Building the Kantorovich potential of five electrons on 8 sites of a Lieb lattice

A finite lattice model has five electrons, at most two per site. The sites are A (0,0), B (0,1), C (1,1), D (2,1), E (3,1), F (4,1), G (0,2), H (0,3):

  A
  B C D E F
  G
  H

The Coulomb pair energy 60/r is rounded to w = 60, 42, 30, 27, 21, 20, 19, 17, 15, 15, 13 at squared distances r² = 1, 2, 4, 5, 8, 9, 10, 13, 16, 17, 20. A pair on one site has w = 120. The mean occupations are ρ = A 0.45, B 0.75, C 1.3, D 1.05, E 0.45, F 0.1, G 0.65, H 0.25. A plan is a mixture of configurations (lists of occupied sites) with these means, and V is the least mean repulsion of any plan. No quantum state with these occupations has less.

The pair energies are
    A   B   C   D   E   F   G   H
A 120  60  42  27  19  15  30  20
B     120  60  30  20  15  60  30
C         120  60  30  20  42  27
D             120  60  30  27  21
E                 120  60  19  17
F                     120  15  13
G                         120  60
H                             120

Given any potential u on the sites, call a configuration's repulsion minus its sum of u its net energy. If c is the lowest of the 504 net energies, averaging gives V ≥ c + Σ u_i ρ_i. Start from the Fermi–Amaldi potential, 4/5 of Σ_j w_ij ρ_j, rounded: u = A 173, B 227, C 266, D 233, E 162, F 102, G 196, H 133. The lowest is BCDEG, with c = 408 − 227 − 266 − 233 − 162 − 196 = −676, so V ≥ −676 + 1082.3 = 406.3.

If every lowest configuration has at most k electrons in a set S, but ρ(S) > k, raising u on S by δ gains δ(ρ(S) − k), until a fuller configuration ties. Each step scans many sets for an S with a large gain. It lists the configurations that are lowest, then one that ties with them soonest and its present net energy.
1. S = CD has ρ = 2.35 but gets 2 from BCDEG. ACCDG has 3 there, at 492 − 173 − 266 − 266 − 233 − 196 = −642, so δ = 34. Now u = (173, 227, 300, 267, 162, 102, 196, 133), c = −744, V ≥ 418.2.
2. S = ABFH has ρ = 1.55 but gets 1 from ACCDG, BCDEG. BCDDH has 2 there, at 459 − 227 − 300 − 267 − 267 − 133 = −735, so δ = 9. Now u = (182, 236, 300, 267, 162, 111, 196, 142), c = −753, V ≥ 423.15.
3. S = ABCDEF has ρ = 4.1 but gets 4 from ACCDG, BCDDH, BCDEG. ABCDE has 5 there, at 408 − 182 − 236 − 300 − 267 − 162 = −739, so δ = 14. Now u = (196, 250, 314, 281, 176, 125, 196, 142), c = −809, V ≥ 424.55.
4. S = ABFGH has ρ = 2.2 but gets 2 from ABCDE, ACCDG, BCCDF, BCDDH, BCDEG. ABCDF has 3 there, at 359 − 196 − 250 − 314 − 281 − 125 = −807, so δ = 2. Now u = (198, 252, 314, 281, 176, 127, 198, 144), c = −813, V ≥ 424.95.
5. S = ABGH has ρ = 2.1 but gets at most 2 from ABCDE, ABCDF, ACCDG, BCCDF, BCDDH, BCDEG, BCDFG. ABCDH has 3 there, at 377 − 198 − 252 − 314 − 281 − 144 = −812, so δ = 1. Now u = (199, 253, 314, 281, 176, 127, 199, 145), c = −815, V ≥ 425.05.
6. S = CEFH has ρ = 2.1 but gets 2 from ABCDE, ABCDF, ABCDH, ACCDG, BCDDH, BCDEG, BCDFG. BCCDF has 3 there, at 475 − 253 − 314 − 314 − 281 − 127 = −814, so δ = 1. Now u = (199, 253, 315, 281, 177, 128, 199, 146), c = −817, V ≥ 425.15.

The lowest configurations can now be mixed into ρ, and such a plan attains the bound:
probability | configuration | repulsion | sum of u
0.35 | BCDEG | 60 + 30 + 20 + 60 + 60 + 30 + 42 + 60 + 27 + 19 = 408 | 1225
0.25 | ACCDG | 42 + 42 + 27 + 30 + 120 + 60 + 42 + 60 + 42 + 27 = 492 | 1309
0.15 | ABCDH | 60 + 42 + 27 + 20 + 60 + 30 + 30 + 60 + 27 + 21 = 377 | 1194
0.05 | ABCDE | 60 + 42 + 27 + 19 + 60 + 30 + 20 + 60 + 30 + 60 = 408 | 1225
0.05 | BCCDF | 60 + 60 + 30 + 15 + 120 + 60 + 20 + 60 + 20 + 30 = 475 | 1292
0.05 | BCDDH | 60 + 30 + 30 + 30 + 60 + 60 + 27 + 120 + 21 + 21 = 459 | 1276
0.05 | BCDEH | 60 + 30 + 20 + 30 + 60 + 30 + 27 + 60 + 21 + 17 = 355 | 1172
0.05 | BCDFG | 60 + 30 + 15 + 60 + 60 + 20 + 42 + 30 + 27 + 15 = 359 | 1176
Hence V = 0.35·408 + 0.25·492 + 0.15·377 + 0.05·408 + 0.05·475 + 0.05·459 + 0.05·355 + 0.05·359 = 425.15, which is 251.13 below the mean field, ½Σ_ij w_ij ρ_i ρ_j ≈ 676.28. Relative to that 251.13, the gap was 7.5% initially, 2.8% after step 1, 0.24% after step 3 and 0.040% after step 5.

An error in the potential leaves the bound valid, at this price:
change | a lowest configuration | change in c | change in Σ u_i ρ_i | loss
u_C + 5 | ACCDG | −10 | 6.5 | 3.5
u_C − 5 | ABCDE | 5 | −6.5 | 1.5
u_B + 5 | ABCDE | −5 | 3.75 | 1.25
u_B − 5 | ACCDG | 0 | −3.75 | 3.75
u_A + 5 | ABCDE | −5 | 2.25 | 2.75
u_A − 5 | BCCDF | 0 | −2.25 | 2.25
u_H + 5 | ABCDH | −5 | 1.25 | 3.75
u_H − 5 | ABCDE | 0 | −1.25 | 1.25